Bounds on the spin states of a ligand-bridged chain of ions of spin 1/2, 1 and 1/2, with a hole

The cluster has six orbitals and seven electrons, with model parameters in eV:
- ions A and C: orbital d₁ at ε = 0; U = 3
- ligands L and M: orbital p at ε = 0; no interaction
- ion B: orbitals d₁ and d₂ at ε = −2; U = 3, J = 0.5
Each atom has Σ εᵢnᵢ + U Σ nᵢ↑nᵢ↓, plus Kanamori's (U − 5J/2)nᵢnⱼ − 2J Sᵢ·Sⱼ + J(c†ᵢ↑c†ᵢ↓cⱼ↓cⱼ↑ + h.c.) for each pair of its orbitals. The hopping −t Σσ (c†ᵢσ cⱼσ + h.c.) has t = 1 for A(d₁)–L(p), B(d₁)–L(p), B(d₁)–M(p) and C(d₁)–M(p).

E(S) is this finite model's lowest energy with total spin S, measured from −2.5 eV, the rounded minimum without hopping. Which spin is lowest, and how much of the Hilbert space does a proof need?

Bounds are rounded outwards (lower ones down, upper ones up, after a tiny safety margin that can shift even round values). Differences and percentages come from the printed numbers.

Write n(s) for an atom with n electrons and spin s. The atomic multiplets used below are
- A and C: 0(0) at 0; 1(1/2) at 0; 2(0) at 3
- L and M: 0 for any filling
- B: 1(1/2) at −2; 2(1) at −2.5; 2(0) at −1.5; 3(1/2) at 0.5

Sort the states of spin S into classes by the multiplet on each atom, merging classes that differ by a symmetry of the bond pattern. If a state's parts have lengths xₖ, then ⟨H⟩ ≥ Σ fₖxₖ² − 2Σ τₖₗxₖxₗ, where fₖ is class k's atomic energy and τₖₗ, for l < k, is the norm of the hopping between two classes. So this comparison matrix's lowest eigenvalue bounds E(S) from below. H also conserves the parity of the electron count in each of {A(d₁), L(p), B(d₁), M(p), C(d₁)} and B(d₂), so each parity sector can have its own matrix, and E(S) is at least the least of their bounds. Numerically a lowest state lies in (even, odd) for S = 1/2, 3/2 and 5/2. There the matrix has 33 classes for S = 1/2, 21 classes for S = 3/2 and three classes for S = 5/2, of which the table lists the main ones.

class | A L B M C | f | τ to earlier rows, S = 1/2 | τ to earlier rows, S = 3/2 | τ to earlier rows, S = 5/2 | x² at the bound, S = 1/2 | true weight
1 | 1(1/2) 2(0) 2(1) 1(1/2) 1(1/2) | 0 | – | – | – | 0.343 | 0.389
2 | 1(1/2) 2(0) 2(1) 2(0) 0(0) | 0 | 1.41 to 1 | 1.41 to 1 | no such state | 0.115 | 0.147
3 | 1(1/2) 2(0) 1(1/2) 2(0) 1(1/2) | 0.5 | 1.73 to 1 | 1.73 to 1 | no such state | 0.132 | 0.135
4 | 1(1/2) 2(0) 2(0) 1(1/2) 1(1/2) | 1 | 1.00 to 3 | 1.00 to 3 | no such state | 0.071 | 0.039
5 | 1(1/2) 2(0) 2(0) 2(0) 0(0) | 1 | 1.41 to 4 | no such state | no such state | 0.024 | 0.007
6 | 1(1/2) 1(1/2) 3(1/2) 1(1/2) 1(1/2) | 3 | 1.41 to 1, 1.22 to 4 | 1.41 to 1, 1.22 to 4 | 1.41 to 1 | 0.073 | 0.056
7 | 1(1/2) 1(1/2) 3(1/2) 2(0) 0(0) | 3 | 1.00 to 2, 1.00 to 5, 2.00 to 6 | 1.00 to 2, 1.41 to 6 | no such state | 0.035 | 0.029
8 | 1(1/2) 2(0) 3(1/2) 0(0) 1(1/2) | 3 | 1.22 to 1, 0.707 to 4 | 1.22 to 1, 0.707 to 4 | no such state | 0.026 | 0.023
9 | 1(1/2) 2(0) 3(1/2) 1(1/2) 0(0) | 3 | 1.00 to 2, 1.00 to 5, 1.00 to 8 | 1.00 to 2, 1.00 to 8 | no such state | 0.011 | 0.009
10 | 2(0) 0(0) 2(1) 2(0) 1(1/2) | 3 | 1.41 to 1 | 1.41 to 1 | no such state | 0.031 | 0.032
11 | 2(0) 1(1/2) 2(1) 1(1/2) 1(1/2) | 3 | 1.00 to 1 | 1.00 to 1 | 1.00 to 1 | 0.040 | 0.045
12 | 2(0) 1(1/2) 2(1) 2(0) 0(0) | 3 | 1.00 to 2, 1.41 to 11 | 1.00 to 2, 1.41 to 11 | no such state | 0.014 | 0.019
13 | 2(0) 1(1/2) 1(1/2) 2(0) 1(1/2) | 3.5 | 1.41 to 3, 1.00 to 10, 1.22 to 11 | 1.41 to 3, 1.00 to 10, 1.22 to 11 | no such state | 0.025 | 0.023
14 | 2(0) 0(0) 3(1/2) 1(1/2) 1(1/2) | 6 | 2.00 to 6, 1.00 to 10, 1.22 to 11 | 1.41 to 6, 1.00 to 10, 1.22 to 11 | no such state | 0.017 | 0.014
the rest | … | … | … | … | … | 0.043 | 0.033

With their entries unrounded, the whole matrices' lowest eigenvalues are at least −3.649, −3.379 and −0.792. Next, keep all states below a cut in f. Alone they give an upper bound. Keeping their coupling to the rest, whose own block is replaced by floors from its comparison matrix, gives a lower bound. For S = 1/2 the cuts keep 12, 30, 138 and 204 of 210 states. The last row is a verified diagonalization, and the others took 0.6 s in all.

method | E(1/2) | E(3/2) | E(5/2)
classes by charge alone | ≥ −3.867 | ≥ −3.559 | ≥ −0.792
classes by multiplet | ≥ −3.990 | ≥ −3.564 | ≥ −0.792
classes by multiplet and parity | ≥ −3.649 | ≥ −3.379 | ≥ −0.792
cut at 1 eV | [−3.649, −1.809] | [−3.379, −1.857] | [−0.792, 0.001]
cut at 3 eV | [−3.649, −1.912] | [−3.341, −1.948] | [−0.792, 0.001]
cut at 6 eV | [−3.092, −2.886] | [−2.952, −2.870] | [−0.792, −0.791]
cut at 10 eV | [−3.059, −3.058] | [−2.952, −2.951] | [−0.792, −0.791]
all states | [−3.0590, −3.0589] | [−2.9516, −2.9515] | [−0.7913, −0.7912]

For S = 1/2 the multiplet bound in the sector shown misses the last row's upper end by 0.5901 eV, or 19% of |E(1/2)|, which measures the gain from hopping. Making the true state's couplings between classes all negative changes nothing, so the slack comes from its parts not attaining the norms and floors. Finer classes needn't help: for S = 1/2 and 3/2, splitting the charge classes by multiplet lowers the bound. The ground state is a doublet, and the quartet is 107.3 to 107.5 meV higher. Given its upper bound, the rows down to the cut at 6 eV already exclude the other spins shown.

With every hopping scaled, the bound by multiplet and parity and a numerical eigenvector give these brackets.

factor | E(1/2) | E(3/2) | E(5/2) | width/|E(1/2)|
0.25 | [−0.573, −0.489] | [−0.569, −0.495] | [−0.06125, −0.06124] | 17%
0.5 | [−1.431, −1.206] | [−1.389, −1.207] | [−0.23206, −0.23205] | 19%
1.5 | [−6.232, −5.281] | [−5.599, −4.904] | [−1.50001, −1.49999] | 18%
2 | [−8.986, −7.714] | [−7.930, −6.960] | [−2.27492, −2.27491] | 16%